Bound states of a waveguide dead end with one lead

A B C
· · ↓

The lettered columns are 3, 4 and 3 wide, and the row is 3 high. The arrow continues its row or column to infinity. With hard walls, bound the eigenvalues λₙ of −∇² below the continuum.

Bounds are rounded outwards (lower ones down, upper ones up). Gaps and binding energies come from the printed numbers.

The lead is 3 wide, so the continuum's edge is π²/9 = 1.096623. Cutting off the lead and separating these pieces, with Neumann conditions on all sides that aren't entirely wall, can only lower any level that lies below the edge:

piece | size | hard on | levels/π²
AB | 7×3 | left, bottom, top | too high: (1/14)² + (1/3)² = 205/1764
C | 3×3 | right, top | (1/6)² + (1/6)² = 1/18; too high: (1/6)² + (1/2)² = 5/18

With one value below 1/9, at most one level lies there. Hard walls around ABC give 109/900, too high to show binding.

Cut each lead off. A hard wall at the cut raises the levels. A Robin wall with the coefficient κ = √(t − ε), where t is that lead's threshold, can only lower any level that lies below the energy ε. With ε at the edge, finite elements (Lehmann–Goerisch from below, Ritz from above) bracket the count:

lead kept, in widths | Robin levels ≥ | hard levels ≤ | count | time
0 | 0.9150, 1.300 | 1.196 | 0 to 1 | 0.2 s
1/2 | 0.9888, 1.278 | 1.084, 1.342 | 1 | 0.2 s
3/2 | 1.014, 1.206 | 1.030, 1.288 | 1 | 0.2 s

Putting ε at the level gives the lower bound below, and trial tails that decay at the rate κ give the upper one. Binding is the edge minus the upper bound.

n | κ | lower | upper | binding/edge | gap/binding
1 | 0.2755 | 1.02068 | 1.02070 | 6.92% | 0.026%

So exactly one level lies below the edge. The maps give the trial probabilities in percent (uncertified).

n = 1, with 29% in the lead:
 1 24 46